Five spins coupled to three boson modes

X and Z are Pauli matrices, a string is a product of them, and a₁, a₂ and a₃ annihilate bosons. Enclose the lowest eigenvalue E₀ of
  (a) H = −2X₁ − 3X₂ − X₃ − 4X₄ − X₅ + 4a₁†a₁ + (a₁ + a₁†)(Z₁ + Z₃ + Z₄ + Z₅) + a₂†a₂ + (a₂ + a₂†)(Z₂ + Z₃) + a₃†a₃ + (a₃ + a₃†)(Z₂ + 2Z₃ + Z₄ − Z₅)
  (b) H = −X₁ − X₂ − 3X₃ − X₄ − 3X₅ + 2a₁†a₁ + (a₁ + a₁†)(2Z₁ + Z₃ + 2Z₄ + 2Z₅) + 2a₂†a₂ + (a₂ + a₂†)(Z₂ − Z₃) + 4a₃†a₃ + (a₃ + a₃†)(−Z₂ + 2Z₃ + Z₄ + Z₅)
  (c) H = −2X₁ − 3X₂ − X₃ − 2X₄ − X₅ + a₁†a₁ + (a₁ + a₁†)(Z₁ + Z₃ + 2Z₄ + Z₅) + a₂†a₂ + (a₂ + a₂†)(−Z₂ − Z₃) + 2a₃†a₃ + (a₃ + a₃†)(Z₂ − Z₃ + Z₄ − Z₅)

Bounds are rounded outwards (lower ones down, upper ones up). Percentages come from the rounded numbers as printed.

(a) A mode of frequency ω that couples to a spin operator Q has ωa†a + (a + a†)Q = ω(a + Q/ω)†(a + Q/ω) − Q²/ω. The first term is nonnegative, and is dropped. Here Q²/ω is
  (Z₁ + Z₃ + Z₄ + Z₅)²/4 = 1 + (1/2)Z₁Z₃ + (1/2)Z₁Z₄ + (1/2)Z₁Z₅ + (1/2)Z₃Z₄ + (1/2)Z₃Z₅ + (1/2)Z₄Z₅, for a₁
  (Z₂ + Z₃)²/1 = 2 + 2Z₂Z₃, for a₂
  (Z₂ + 2Z₃ + Z₄ − Z₅)²/1 = 7 + 4Z₂Z₃ + 2Z₂Z₄ − 2Z₂Z₅ + 4Z₃Z₄ − 4Z₃Z₅ − 2Z₄Z₅, for a₃
so H ≥ −10 + K, with K = −2X₁ − 3X₂ − X₃ − 4X₄ − X₅ − (1/2)Z₁Z₃ − (1/2)Z₁Z₄ − (1/2)Z₁Z₅ − (9/2)Z₃Z₄ + (7/2)Z₃Z₅ + (3/2)Z₄Z₅ − 6Z₂Z₃ − 2Z₂Z₄ + 2Z₂Z₅. On any set of mutually anticommuting strings P, Σ⟨P⟩² ≤ 1, because the operator Σ⟨P⟩P has the mean Σ⟨P⟩² and squares to that same number. These inequalities can be added with weights. The weighted sets
  1 × {X₁, Z₁Z₃}
  9 × {X₂, Z₂Z₃}
  1 × {X₁, Z₁Z₄}
  3 × {X₄, Z₂Z₄}
  7 × {X₄, Z₃Z₄}
  1 × {X₁, Z₁Z₅}
  1 × {X₂, Z₂Z₅}
  2 × {X₅, Z₂Z₅}
  3 × {X₃, Z₃Z₅}
  2 × {X₅, Z₃Z₅}
  2 × {X₄, Z₄Z₅}
add up to 3⟨X₁⟩² + 10⟨X₂⟩² + 3⟨X₃⟩² + 12⟨X₄⟩² + 4⟨X₅⟩² + ⟨Z₁Z₃⟩² + ⟨Z₁Z₄⟩² + ⟨Z₁Z₅⟩² + 7⟨Z₃Z₄⟩² + 5⟨Z₃Z₅⟩² + 2⟨Z₄Z₅⟩² + 9⟨Z₂Z₃⟩² + 3⟨Z₂Z₄⟩² + 3⟨Z₂Z₅⟩² ≤ 32. By Cauchy–Schwarz, with each squared coupling divided by its coefficient in that sum,
  ⟨K⟩² ≤ 32·(4/3 + 9/10 + 1/3 + 16/12 + 1/4 + (1/4)/1 + (1/4)/1 + (1/4)/1 + (81/4)/7 + (49/4)/5 + (9/4)/2 + 36/9 + 4/3 + 4/3) = 60596/105,
so E₀ ≥ −34.0231.

For an upper bound, give the spins (⟨Z⟩, ⟨X⟩) = (−0.28, 0.96), (−0.96, 0.28), (−1, 0), (−0.96, 0.28), (1, 0), so that ⟨Q⟩ is −1.24 for a₁, −1.96 for a₂ and −4.92 for a₃. A coherent state with a = −⟨Q⟩/ω adds −⟨Q⟩²/ω, and ⟨H⟩ = −2·0.96 − 3·0.28 − 4·0.28 − 0.25·1.5376 − 3.8416 − 24.2064 = −32.3124.

Hence −34.0231 ≤ E₀ ≤ −32.3124, a gap of 5.3% of the trial energy's depth below the mean over all spin states with no bosons (at 0).

(b) Here Q²/ω is
  (2Z₁ + Z₃ + 2Z₄ + 2Z₅)²/2 = 13/2 + 2Z₁Z₃ + 4Z₁Z₄ + 4Z₁Z₅ + 2Z₃Z₄ + 2Z₃Z₅ + 4Z₄Z₅, for a₁
  (Z₂ − Z₃)²/2 = 1 − Z₂Z₃, for a₂
  (−Z₂ + 2Z₃ + Z₄ + Z₅)²/4 = 7/4 − Z₂Z₃ − (1/2)Z₂Z₄ − (1/2)Z₂Z₅ + Z₃Z₄ + Z₃Z₅ + (1/2)Z₄Z₅, for a₃
so H ≥ −37/4 + K, with K = −X₁ − X₂ − 3X₃ − X₄ − 3X₅ − 2Z₁Z₃ − 4Z₁Z₄ − 4Z₁Z₅ − 3Z₃Z₄ − 3Z₃Z₅ − (9/2)Z₄Z₅ + 2Z₂Z₃ + (1/2)Z₂Z₄ + (1/2)Z₂Z₅. The weighted sets
  4 × {X₃, Z₁Z₃}
  4 × {X₂, Z₂Z₃}
  5 × {X₁, Z₁Z₄}
  3 × {X₄, Z₁Z₄}
  1 × {X₂, Z₂Z₄}
  6 × {X₃, Z₃Z₄}
  8 × {X₅, Z₁Z₅}
  1 × {X₅, Z₂Z₅}
  6 × {X₃, Z₃Z₅}
  2 × {X₄, Z₄Z₅}
  7 × {X₅, Z₄Z₅}
add up to 5⟨X₁⟩² + 5⟨X₂⟩² + 16⟨X₃⟩² + 5⟨X₄⟩² + 16⟨X₅⟩² + 4⟨Z₁Z₃⟩² + 8⟨Z₁Z₄⟩² + 8⟨Z₁Z₅⟩² + 6⟨Z₃Z₄⟩² + 6⟨Z₃Z₅⟩² + 9⟨Z₄Z₅⟩² + 4⟨Z₂Z₃⟩² + ⟨Z₂Z₄⟩² + ⟨Z₂Z₅⟩² ≤ 47. By Cauchy–Schwarz,
  ⟨K⟩² ≤ 47·(1/5 + 1/5 + 9/16 + 1/5 + 9/16 + 4/4 + 16/8 + 16/8 + 9/6 + 9/6 + (81/4)/9 + 4/4 + (1/4)/1 + (1/4)/1) = 25333/40,
so E₀ ≥ −34.4160.

For an upper bound, give the spins (⟨Z⟩, ⟨X⟩) = (1, 0), (−0.96, 0.28), (0.96, 0.28), (1, 0), (0.96, 0.28), so that ⟨Q⟩ is 6.88 for a₁, −1.92 for a₂ and 4.84 for a₃. Then ⟨H⟩ = −0.28 − 3·0.28 − 3·0.28 − 0.5·47.3344 − 0.5·3.6864 − 0.25·23.4256 = −33.3268.

Hence −34.4160 ≤ E₀ ≤ −33.3268, a gap of 3.3% of the trial energy's depth below the mean over all spin states with no bosons (at 0).

(c) Here Q²/ω is
  (Z₁ + Z₃ + 2Z₄ + Z₅)²/1 = 7 + 2Z₁Z₃ + 4Z₁Z₄ + 2Z₁Z₅ + 4Z₃Z₄ + 2Z₃Z₅ + 4Z₄Z₅, for a₁
  (−Z₂ − Z₃)²/1 = 2 + 2Z₂Z₃, for a₂
  (Z₂ − Z₃ + Z₄ − Z₅)²/2 = 2 − Z₂Z₃ + Z₂Z₄ − Z₂Z₅ − Z₃Z₄ + Z₃Z₅ − Z₄Z₅, for a₃
so H ≥ −11 + K, with K = −2X₁ − 3X₂ − X₃ − 2X₄ − X₅ − 2Z₁Z₃ − 4Z₁Z₄ − 2Z₁Z₅ − 3Z₃Z₄ − 3Z₃Z₅ − 3Z₄Z₅ − Z₂Z₃ − Z₂Z₄ + Z₂Z₅. The weighted sets
  3 × {X₁, Z₁Z₃}
  2 × {X₂, Z₂Z₃}
  5 × {X₁, Z₁Z₄}
  2 × {X₂, Z₂Z₄}
  1 × {X₃, Z₃Z₄}
  3 × {X₄, Z₃Z₄}
  3 × {X₅, Z₁Z₅}
  2 × {X₂, Z₂Z₅}
  3 × {X₃, Z₃Z₅}
  1 × {X₅, Z₃Z₅}
  4 × {X₄, Z₄Z₅}
add up to 8⟨X₁⟩² + 6⟨X₂⟩² + 4⟨X₃⟩² + 7⟨X₄⟩² + 4⟨X₅⟩² + 3⟨Z₁Z₃⟩² + 5⟨Z₁Z₄⟩² + 3⟨Z₁Z₅⟩² + 4⟨Z₃Z₄⟩² + 4⟨Z₃Z₅⟩² + 4⟨Z₄Z₅⟩² + 2⟨Z₂Z₃⟩² + 2⟨Z₂Z₄⟩² + 2⟨Z₂Z₅⟩² ≤ 29. By Cauchy–Schwarz,
  ⟨K⟩² ≤ 29·(4/8 + 9/6 + 1/4 + 4/7 + 1/4 + 4/3 + 16/5 + 4/3 + 9/4 + 9/4 + 9/4 + 1/2 + 1/2 + 1/2) = 209351/420,
so E₀ ≥ −33.3262.

For an upper bound, give the spins (⟨Z⟩, ⟨X⟩) = (0.96, 0.28), (0.8, 0.6), (1, 0), (1, 0), (1, 0), so that ⟨Q⟩ is 4.96 for a₁, −1.8 for a₂ and −0.2 for a₃. Then ⟨H⟩ = −2·0.28 − 3·0.6 − 24.6016 − 3.24 − 0.5·0.04 = −30.2216.

Hence −33.3262 ≤ E₀ ≤ −30.2216, a gap of 10% of the trial energy's depth below the mean over all spin states with no bosons (at 0).